Second-order bounds on the occupation of 3b₁ in sulfur dioxide

Sulfur dioxide, SO₂, lies in the yz plane, with z pointing from S along the bisector of its two equal bonds. It has S–O = 1.46 Å and ∠OSO = 118°. Ĥ is the Coulomb Hamiltonian of 8 electrons (24 more are frozen) in 9 orbitals: 2b₁² 5b₂² 1a₂² 8a₁² of Hartree–Fock (RHF) in cc-pVDZ, and the span of their 5 most occupied MP2 natural virtuals. Its rounded integrals define a finite-basis problem, not the continuum one. Energies are in Eh, with totals counted from E(RHF) = −547.177 Eh. The Fock levels are 2b₁ −0.650 (54% on O), 5b₂ −0.525 (100% on O), 1a₂ −0.499 (100% on O), 8a₁ −0.485 (69% on O), 3b₁ 0.130 (51% on S), 9a₁ 0.447 (55% on S), 6b₂ 0.514, 10a₁ 1.044 and 2a₂ 1.062. Percentages are uncertified weights of orbitals on sets of like atoms and, below, of vectors in excitations i → a of the RHF determinant (only the largest are listed).

ψ is the lowest of 1368 ¹A₁ states (in C₂v), and A is the occupation of 3b₁, the number of electrons in that orbital. Operators are projected on these states. Enclose ⟨A⟩ in ψ with a width quadratic in the error of the trial states φ: configuration interaction truncated by excitation rank. A sharp floor under the second level may be used. Bounds are rounded outwards. Widths are taken from the printed bounds; other table entries, intermediate steps and diagnostics use unrounded values.

As exceptions, shares of the width and ratios quoted in the text come from the printed numbers. The bound s on the sine of φ's angle to ψ is rounded up.

The one-electron matrix of A has the rounded eigenvalues 0 (×8), 1. Filling the unrounded ones from either end with 4 pairs gives A₋ = 0 ≤ A ≤ A₊ = 2. The second ¹A₁ level (54% 2b₁ → 3b₁), rounded down, is β = 0.303. A verified Cholesky factorization of Ĥ − β plus a rank-one term proves that only ψ lies below it (this step needs the whole matrix, and is not timed below). Let E and a be the means in φ, r = (Ĥ − E)φ, σ = ‖r‖ and f = (A − a)φ. By Temple and Eckart, the sine of φ's angle to ψ is at most s = σ/√(σ² + (β − E)²).

For x ⊥ φ, subtracting [Ĥ, |x⟩⟨φ| − |φ⟩⟨x|] from A leaves ⟨A⟩ unchanged since ψ is an eigenstate (the hypervirial theorem). In φ, the mean becomes a′ = a − 2⟨r, x⟩ and the spread ρ = ‖f − Kx‖, where K is Ĥ − E projected off φ. Splitting ψ along and across φ then puts ⟨A⟩ between a′ ∓ 2sρ + s²(A∓ − a′ ∓ 2σ‖x‖), and solving Kx ≈ f removes the term linear in s.

CISDTQ5 has E = −0.1265 and σ = 0.01877, so s = 0.01877/√(0.01877² + 0.4295²) ≈ 0.0437. It has a = 0.10608, ‖f‖ = 0.4040 and ⟨r, f⟩ = 0. On f, K has mean 1.0635 and root mean square 1.1921, so the best multiple is x = (1.0635/1.1921²) f = 0.748 f, with ρ = 0.4040×√(1 − (1.0635/1.1921)²) ≈ 0.18. With x minimizing ρ among m vectors f, Kf, …:
m | ms | ρ | ‖x‖ | a′ | 2sρ | lower | upper
0 | – | 0.404 | 0 | 0.10608 | 0.0353 | 0.070 | 0.145
1 | 4 | 0.182 | 0.302 | 0.10608 | 0.0159 | 0.089 | 0.126
2 | 9 | 0.112 | 0.406 | 0.10646 | 0.00978 | 0.096 | 0.120
4 | 14 | 0.0511 | 0.502 | 0.10620 | 0.00446 | 0.101 | 0.115
8 | 19 | 0.00658 | 0.553 | 0.10624 | 0.000575 | 0.1054 | 0.1105
16 | 28 | 8.98×10⁻⁵ | 0.555 | 0.10623 | 7.85×10⁻⁶ | 0.1059 | 0.1099

At m = 16 the bounds are 0.10623 − 7.85×10⁻⁶ − 0.00191×(0.106 + 0.021) and 0.10623 + 7.85×10⁻⁶ + 0.00191×(1.894 + 0.021). The two terms in ρ are then 0.39% of the width, against 94% at m = 0. The last x is 65% 1a₂² → 3b₁², 17% 2b₁ → 3b₁ and 4.5% RHF, and its largest contributions to a′ − a are 2.8×10⁻⁵ (5b₂² 1a₂² 8a₁² → 3b₁² 9a₁² 6b₂²), 1.5×10⁻⁵ (2b₁² 5b₂ 1a₂² 8a₁ → 3b₁² 9a₁ 6b₂ 2a₂²) and 1.2×10⁻⁵ (2b₁ 5b₂² 1a₂² 8a₁ → 3b₁² 9a₁² 6b₂ 2a₂).

Diagonalization gives 0.106264, from which these errors are counted. Each row uses the first m within 15% of its best width, and the last column divides its width by 0.106, the distance from RHF's 0 to the uncertified true 0.106 (A₋ or A₊ marks a bound no better than that):
φ | dimension | σ | s | error of a | of the last a′ | width at m = 0 | m used | lower | upper | relative width
RHF | 1 | 0.467 | 0.839 | −0.11 | −0.11 | 1.5 | 0 | A₋ | 1.5 | 14
CISD | 66 | 0.157 | 0.350 | −0.020 | −0.0055 | 0.58 | 8 | 0.06 | 0.36 | 2.8
CISDT | 276 | 0.136 | 0.306 | −0.011 | −0.0033 | 0.51 | 8 | 0.07 | 0.30 | 2.2
CISDTQ | 717 | 0.0308 | 0.0716 | −0.00067 | −9.4×10⁻⁵ | 0.14 | 16 | 0.105 | 0.117 | 0.11
CISDTQ5 | 1116 | 0.0188 | 0.0437 | −0.00018 | −3.0×10⁻⁵ | 0.075 | 16 | 0.1059 | 0.1099 | 0.038
CISDTQ56 | 1322 | 0.00252 | 0.00586 | −3.1×10⁻⁶ | −3.2×10⁻⁷ | 0.0096 | 16 | 0.106259 | 0.106330 | 0.00067

For RHF the commutator gains less than 15%. From CISD to CISDTQ56, s falls 60-fold, the plain width 60-fold and the corrected one 4200-fold. The largest changes of occupation from RHF are 2b₁ −0.031, 5b₂ −0.028, 1a₂ −0.087, 8a₁ −0.030 and 3b₁ +0.106 (uncertified).

Changing S–O from 1.46 Å, with new orbitals, CISDTQ56 gives:
S–O | RHF | range | s | m | ρ | a′ | lower | upper
1.70 Å | 0 | [0, 2] | 0.017 | 16 | 0.00069 | 0.22968 | 0.22959 | 0.23019
2.00 Å | 0 | [0, 2] | 0.046 | 16 | 0.0022 | 0.3699 | 0.3688 | 0.3735
2.30 Å | 0 | [0, 2] | 0.012 | 16 | 0.00032 | 0.05072 | 0.05070 | 0.05098

So ⟨A⟩ is higher at 2.00 Å than at any other value shown.